Young-diagram inequalities for an SU(3) strip with four sites, one square and two pentagons per cell

For each n ∈ ℤ, the sites aₙ, bₙ, cₙ and dₙ have three states (colours), P swaps two sites, and

H = Σₙ [P(aₙ, bₙ) + 2 [P(aₙ, aₙ₊₁) + P(bₙ, bₙ₊₁) + P(bₙ, cₙ) + P(dₙ, aₙ₊₁) + P(cₙ, dₙ)]].

Bound the ground-state energy per cell, e, in exact rationals.

Bounds and percentage ranges are rounded outwards (lower ends down, upper ends up), but values after ≈ are rounded to the nearest. The gap and percentages come from the printed bounds.

Averaged over n, let x = ⟨P(aₙ, bₙ)⟩, y = ⟨P(aₙ, aₙ₊₁) + P(bₙ, bₙ₊₁)⟩/2, z = ⟨P(bₙ, cₙ) + P(dₙ, aₙ₊₁)⟩/2 and u = ⟨P(cₙ, dₙ)⟩, so that e = x + 4y + 4z + 2u. A block here is two groups of sites, with one coupling inside each and one between them. The sum P(A) of all swaps in a group equals Σ(column − row) over the boxes of its Young diagram, which has at most three rows and is written by row lengths. The swaps across are P(A; B) = P(A ∪ B) − P(A) − P(B), and α⊗β → γ gives the diagrams of A, B and A ∪ B. A block's lowest level, averaged over its images under the lattice's symmetries, is a linear inequality on the means, and a linear program combines these.

Single bonds give x ≥ −1, y ≥ −1, z ≥ −1 and u ≥ −1, so e ≥ −1 − 4 − 4 − 2 = −11. Such blocks of three gain nothing in x, y, z and u alone.

Blocks of four sites:
- P(a₁, b₂; b₁, a₂) is least for [11]⊗[2] → [211], at −2 + 1 − 1 = −2, tied with [2]⊗[11] → [211] and [2]⊗[2] → [22], so x + y ≥ −1 (the last optimum had −2).
- P(a₁, d₁, a₃; a₂) is least for [21]⊗[1] → [211], at −2 − 0 = −2, so 2y + z ≥ −2 (was −3).
Then e = (x + y) + (3/2)(2y + z) + (5/2)z + 2u ≥ −1 − 3 − 5/2 − 2 = −17/2 = −8.5. An optimal point is x = −1/2, y = −1/2, z = −1, u = −1.

Blocks of five sites:
- P(a₁, d₁, b₂, a₃; a₂) is least for [22]⊗[1] → [221], at −2 − 0 = −2, tied with [31]⊗[1] → [311], so x + 2y + z ≥ −2 (was −5/2).
Then e = (x + 2y + z) + (2y + z) + 2z + 2u ≥ −2 − 2 − 2 − 2 = −8. An optimal point is x = 0, y = −1/2, z = −1, u = −1. Such blocks of six gain nothing in x, y, z and u alone.

Bring in the uncoupled p = ⟨P(bₙ, dₙ) + P(cₙ, aₙ₊₁)⟩/2, which must cancel in the end:
- P(a₁, c₁, d₁, a₃; a₂) is least for [22]⊗[1] → [221], at −2 − 0 = −2, tied with [31]⊗[1] → [311], so 2y + z + p ≥ −2.
- 2P(b₁, d₁; c₁) − P(b₁, d₁) is least for [11]⊗[1] → [111], at 2(−3 + 1) − (−1) = −3, tied with [2]⊗[1] → [21], so 2z + 2u − p ≥ −3.
Then e = (x + 2y + z) + (2y + z + p) + (2z + 2u − p) ≥ −2 − 2 − 3 = −7. An optimal point is x = 0, y = −1/2, z = −1, u = −1/2, p = 0.

All two-group blocks of up to six among nine consecutive sites (ordered a₁, b₁, c₁, d₁, a₂, …), with 20 unknowns, give e ≥ −6.9840 from 15 inequalities, a separate certificate that is not printed. The uncoupled p was picked with hindsight, by trying subsets of the means in this program's certificate.

From above, take products of antisymmetrized blocks. A swap is −1 inside one, and between blocks its mean is the chance of equal colours. Periods of 1, 2 and 3 cells were searched.
- Single sites, repeated every two cells: give colour 1 to a₁, c₁, b₂, colour 2 to b₁, d₁, c₂ and colour 3 to a₂, d₂. Then x = 0, y = 0, z = 0 and u = 0, so e ≤ 0.
- Pairs, repeated every two cells: antisymmetrize b₁c₁ in colours {1, 2}, d₁a₂ in colours {1, 2} and c₂d₂ in colours {1, 2}; give colour 3 to a₁, b₂. Then x = 0, y = 0, z = (−2×1 + 2×0)/4 = −1/2 and u = (1/2 − 1)/2 = −1/4, so e ≤ −5/2 = −2.5.
- Up to three sites, repeated every three cells: antisymmetrize a₁d₁a₂ in a singlet, b₁c₁b₂ in a singlet, c₂d₂a₃ in a singlet and b₃c₃d₃ in a singlet. Then x = 1/3, y = (−2×1 + 4×1/3)/6 = −1/9, z = (−4×1 + 2×1/3)/6 = −5/9 and u = (1/3 − 2×1)/3 = −5/9, so e ≤ −31/9 ≈ −3.4444.

Numerically, weighted clusters of 9 sites certify e ≥ −6.593 (0.4 s for the best cluster tried), and a matrix-product state of bond dimension 32 certifies e ≤ −5.458 (4 s). The gap between the rational bounds −6.9840 (from all two-group blocks) and −31/9 is 3.54, about 39% of the best upper bound's depth below the infinite-temperature energy of 11/3. By the numerical bounds, the rational lower bound's own error is 11 to 44% of that gap.

The matrix-product state has x = −0.042, y = −0.310, z = −0.602, u = −0.885 and p = −0.153 (uncertified).

With coupling J on the y, z and u bonds, e = x + 2Jy + 2Jz + Ju. Leaving out the uncoupled pairs, the inequalities above give:

J | optimal x, y, z, u | e ≥
0 to 1 | −1, 0, −1, −1 | −1 − 3J
1 to 4 | 0, −1/2, −1, −1 | −4J